Matching powers in a factorization for a sech-type well on the line

(a) A particle on the line has H = −d²/dx² + V with V = (9/4) sech²x − sech⁴x − (7/2) sech⁶x − (3/4) sech⁸x − (1/4) sech¹⁰x (ħ²/2m = 1). E₀ is its lowest energy. Choose the factorization so as to cancel as much of V as possible. Does it give E₀ exactly?
(b) As in (a), with V = (41/4) sech²x − 3 sech⁴x − (19/2) sech⁶x − (11/4) sech⁸x − (1/4) sech¹⁰x.

Bounds are rounded outwards (lower ones down, upper ones up). Gaps and percentages come from the rounded numbers as printed.

(a) The ground state has no node, so work among even states. Put y = sech²x ∈ (0, 1], so that y′ = −2y tanh x, tanh²x = 1 − y and V = 9y/4 − y² − 7y³/2 − 3y⁴/4 − y⁵/4.

For real W(x), integrating ‖ψ′ + Wψ‖² by parts gives H = A†A + U, with A = d/dx + W and U = V + W′ − W². As A†A ≥ 0, E₀ ≥ inf U, and a number lies under U if the difference can be written with no negative term. Take W = (k + by + ay²) tanh x, and cancel the coefficients in U of
  y⁵: a² − 1/4 = 0, take a = 1/2
  y⁴: −a² + 2ab − 3/4 = b − 1 = 0, so b = 1
  y³: −2ab + 2ak + b² + 5a − 7/2 = k − 1 = 0, so k = 1

With W = (1 + y + y²/2) tanh x,
  W′ = −y + y² + 5y³/2 and W² = 1 + y − y³ − 3y⁴/4 − y⁵/4
  U = y/4 − 1
  U + 1 = y/4 ≥ 0
so E₀ ≥ −1, though not with equality, as U isn't constant.

It pays to cancel less. For W = (5/8 + 7y/4) tanh x,
  W′ = 21y²/4 − 23y/8 and W² = 25/64 + 115y/64 + 7y²/8 − 49y³/16
  U = −25/64 − 155y/64 + 27y²/8 − 7y³/16 − 3y⁴/4 − y⁵/4
  U + 7/8 = (1 − y)[(y − 1/2)²(3/8 + 5y/4 + y²/4) + (9/4)(y − 5/12)²] ≥ 0
so E₀ ≥ −7/8 = −0.875.

Upper bound. The mean energy of any trial state is at least E₀. Take ψ = φ = (sech x)^(3/2), so that ψ′/φ = −(3/2) tanh x. Averaging over the normalized φ², ⟨yⁿ⁺¹⟩/⟨yⁿ⟩ = (2n + 3)/(2(n + 2)), so ⟨y⟩ = 3/4, ⟨y²⟩ = 5/8, ⟨y³⟩ = 35/64, ⟨y⁴⟩ = 63/128 and ⟨y⁵⟩ = 231/512. Then
  kinetic = ⟨9/4 − 9y/4⟩ = 9/4 − 27/16 = 9/16
  potential = ⟨9y/4 − y² − 7y³/2 − 3y⁴/4 − y⁵/4⟩ = 27/16 − 5/8 − 245/128 − 189/512 − 231/2048 = −2731/2048
and E₀ ≤ 9/16 − 2731/2048 = −1579/2048 < −0.770.

A more flexible state does better. Take ψ = (1 + y)φ with φ = sech x, so that ψ′/φ = (−1 − 3y) tanh x. Averaging over the normalized φ², ⟨yⁿ⁺¹⟩/⟨yⁿ⟩ = 2(n + 1)/(2n + 3), so ⟨y⟩ = 2/3, ⟨y²⟩ = 8/15, ⟨y³⟩ = 16/35, ⟨y⁴⟩ = 128/315, ⟨y⁵⟩ = 256/693, ⟨y⁶⟩ = 1024/3003 and ⟨y⁷⟩ = 2048/6435. Then
  norm = ⟨1 + 2y + y²⟩ = 1 + 4/3 + 8/15 = 43/15
  kinetic = ⟨1 + 5y + 3y² − 9y³⟩ = 1 + 10/3 + 8/5 − 144/35 = 191/105
  potential = ⟨9y/4 + 7y²/2 − 13y³/4 − 35y⁴/4 − 21y⁵/4 − 5y⁶/4 − y⁷/4⟩ = 3/2 + 28/15 − 52/35 − 32/9 − 64/33 − 1280/3003 − 512/6435 = −371153/90090
and E₀ ≤ (191/105 − 371153/90090)/(43/15) < −0.802.

So −0.875 ≤ E₀ ≤ −0.802, a gap of 9.0% of the binding energy. Numerically (uncertified) E₀ ≈ −0.8098. On the same scale the lower bounds −1.000 and −0.875 miss it by 23% and 8.1%, and the upper bounds −0.770 and −0.802 by 4.9% and 0.96%.

(b) Put y = sech²x ∈ (0, 1], so that y′ = −2y tanh x, tanh²x = 1 − y and V = 41y/4 − 3y² − 19y³/2 − 11y⁴/4 − y⁵/4.

Take W = (k + by + ay²) tanh x, and cancel the coefficients in U of
  y⁵: a² − 1/4 = 0, take a = 1/2
  y⁴: −a² + 2ab − 11/4 = b − 3 = 0, so b = 3
  y³: −2ab + 2ak + b² + 5a − 19/2 = k − 1 = 0, so k = 1

With W = (1 + 3y + y²/2) tanh x,
  W′ = −5y + 7y² + 5y³/2 and W² = 1 + 5y + 4y² − 7y³ − 11y⁴/4 − y⁵/4
  U = y/4 − 1
  U + 1 = y/4 ≥ 0
so E₀ ≥ −1, though not with equality, as U isn't constant.

It pays to cancel less. For W = (109y/25) tanh x,
  W′ = 327y²/25 − 218y/25 and W² = 11881y²/625 − 11881y³/625
  U = 153y/100 − 5581y²/625 + 11887y³/1250 − 11y⁴/4 − y⁵/4
  U + 89/100 = (1 − y)[(1 − y)[(1 − y)(601/2500 + 7y/2 + y²/4) + 749/1250] + 63/1250] ≥ 0
so E₀ ≥ −89/100 = −0.89.

Upper bound. Take ψ = φ = sech³x, so that ψ′/φ = −3 tanh x. Averaging over the normalized φ², ⟨yⁿ⁺¹⟩/⟨yⁿ⟩ = 2(n + 3)/(2n + 7), so ⟨y⟩ = 6/7, ⟨y²⟩ = 16/21, ⟨y³⟩ = 160/231, ⟨y⁴⟩ = 640/1001 and ⟨y⁵⟩ = 256/429. Then
  kinetic = ⟨9 − 9y⟩ = 9 − 54/7 = 9/7
  potential = ⟨41y/4 − 3y² − 19y³/2 − 11y⁴/4 − y⁵/4⟩ = 123/14 − 16/7 − 1520/231 − 160/91 − 64/429 = −3979/2002
and E₀ ≤ 9/7 − 3979/2002 = −1405/2002 < −0.701.

So −0.890 ≤ E₀ ≤ −0.701, a gap of 24% of the binding energy. Numerically (uncertified) E₀ ≈ −0.7851. On the same scale the lower bounds −1.000 and −0.890 miss it by 27% and 13%, and the upper by 11%.